Weighted clusters for the spin-3/2 Heisenberg model on a six-coordinated tetragonal net, J = (0.6, 1)

Spins 3/2 sit on an infinite six-coordinated tetragonal net. Its 3D cell has four sites (A1 to A4), and A4(−1,0,1) is A4 shifted by (−1,0,1) cells. Each cell's twelve bonds form two symmetry classes:
class 1, J₁ = 0.6: A1–A4(−1,0,1), A1–A4(−1,0,−1), A2–A3(0,−1,1), A2–A3(0,−1,−1) (making chains)
class 2, J₂ = 1: A1–A2, A1–A2(0,0,1), A1–A3, A1–A3(0,0,1), A2–A4, A2–A4(0,0,−1), A3–A4, A3–A4(0,0,−1) (making one-dimensional strands)
H = Σ J Sᵢ·Sⱼ counts each bond once, with ħ = 1. Bound the ground-state energy per site, e.

Bounds are rounded outwards (lower ones down, upper ones up), and a tiny safety margin can shift even round values. Gaps and percentages come from the printed numbers.

Let c₁, c₂ be the means of ⟨S·S⟩ over each class. Then e = 0.6 c₁ + 2c₂. Adding angular momenta shows 4c₂ ≥ −21/2 on a four-arm star (A1, A2, A3, A2(0,0,1), A3(0,0,1)) and 2c₁ + 4c₂ ≥ −15 on a six-arm star (A1, A2, A3, A2(0,0,1), A3(0,0,1), A4(−1,0,1), A4(−1,0,−1)). Multiplying by 0.2 and 0.3 and summing gives e ≥ −6.6000.

Any state bounds e from above. These repeat a unit along the given cell vectors, perhaps with commuting or disjoint gates on top, so that interval arithmetic can evaluate them on the infinite lattice.
optimized unit | repeated by | e ≤
eight unentangled spins | (1,1,0) (1,−1,0) (0,0,1) | −5.85 + 10⁻⁶
eight spins with 24 commuting gates exp(−iθSᶻSᶻ), one a bond, in local axes | (1,1,0) (1,−1,0) (0,0,1) | −6.2008
two 8-site clusters | (1,1,0) (1,−1,0) (0,0,2) | −6.1000
two 8-site clusters joined by eight 2-site gates | (1,1,1) (1,−1,1) (0,0,2) | −6.1591

For Anderson's cluster bound, spread one cell's total couplings, 2.4 for c₁ and 8 for c₂, over the matching terms in a cluster, to make an operator W. Averaged over its symmetry copies, ⟨W⟩ = 4e in the ground state, so e ≥ λ/4 for its lowest eigenvalue λ. The weights can be tuned, and other terms added with weights that cancel over equivalent places, since neither changes that average. These are four of 22 clusters tried with tuned weights, each the best trade-off of bound and simplicity in its size range, except III, picked as a weaker contrast:
I, A1 with four of its six neighbours: A1, A4(−1,0,−1), A2, A3, A4(−1,0,1)
II, A1 with five of its six neighbours: A1, A4(−1,0,−1), A2, A3, A2(0,0,1), A3(0,0,1)
III, a class-1 bond with four of its ten neighbours: A1, A4(−1,0,1), A2(0,0,1), A3(0,0,1), A2(−1,0,1), A3(−1,0,1)
IV, A1 with its six neighbours and one further site: A1, A2, A3, A2(0,0,1), A3(0,0,1), A4, A4(−1,0,1), A4(−1,0,−1)

The table has certified lower bounds on e, with the number of free weights in brackets. The gap is from a row's best bound to the best trial state's energy, relative to that energy's magnitude, 6.2008.
cluster | sites | bonds by class | equal weights | tuned weights | added pair terms | added four-site terms | gap | seconds
I | 5 | 2+2 | −7.0853 | −7.0853 (1) | −7.0853 (2) | none free | 14% | <0.1
II | 6 | 1+4 | −6.6342 | −6.6342 (1) | −6.6342 (4) | −6.6342 (7) | 7.0% | 0.2
III | 6 | 1+4 | −7.2037 | none free | none free | none free | 16% | <0.1
IV | 8 | 2+8 | −6.5990 | −6.5243 (1) | −6.5243 (4) | not run | 5.2% | 4
On IV, tuned weights close 19% of the gap from −6.5990 and added pair terms none. The 5 sites of I beat the 6 of III by 0.1184.

Number the sites of IV from 1 to 8. Each row's terms share its weight evenly.
for | terms | equal weight | mean in a ground state of that W | tuned weight
c₁ | 1–7, 1–8 | 2.4 | −2.545 | 2.4
c₂ | 1–2, 1–3, 1–4, 1–5 | 4 | −2.454 | 7.4
c₂ | 2–6, 3–6, 4–6, 5–6 | 4 | −2.618 | 0.6
Equal weights let c₂ be −2.618 on 2–6 but −2.454 on the equivalent 1–2. Tuning gives these two terms the weights 0.15 and 1.9, and both means become −2.553 in a mixture of the tuned W's lowest states. For total Sᶻ = 4, 5, 6, 7, 8, W's lowest levels are −26.0970, −26.0970, −26.0970, −25.2915, −24.3505, and no other sector goes below the least of them. With these rounded weights, interval Cholesky factorization proves W ≥ −26.0970, so e ≥ −6.5243.

So −6.5243 ≤ e ≤ −6.2008, which is 0.3508 to 0.6743 below the unentangled state's −5.85. Quantum Monte Carlo on 768 sites at temperature 1/20 gives an uncertified −6.2663 ± 0.0012, 80% of the way from the lower bound to the upper.
uncertified mean | optimum of cluster IV | best trial state | difference × coefficient in e
c₁ | −2.3647 | −2.2874 | 0.0464
c₂ | −2.5527 | −2.4142 | 0.2770
The last column adds up to 0.3234, which differs from cluster IV's gap of 0.3235 owing to rounding.

Retuning cluster II, without added terms, at other values of J₁ gives these bounds, beside its uncertified means:
J₁ | e ≥ | c₁ | c₂
0 | −5.2501 | 0.34 | −2.62
0.2 | −5.6571 | −2.21 | −2.61
0.4 | −6.1247 | −2.45 | −2.57
0.8 | −7.1742 | −2.76 | −2.48
1 | −7.7373 | −2.86 | −2.44
1.4 | −8.9148 | −3.01 | −2.35
Used as a trial state at another J₁, the original ground state has energy e + (c₁)(J₁ − 0.6), which can't be below that row's bound. Since e ≤ −6.2008, J₁ = 1.4 gives c₁ ≥ (−8.9148 + 6.2008)/0.8 ≥ −3.393 and J₁ = 0 gives c₁ ≤ (−5.2501 + 6.2008)/(−0.6) ≤ −1.584.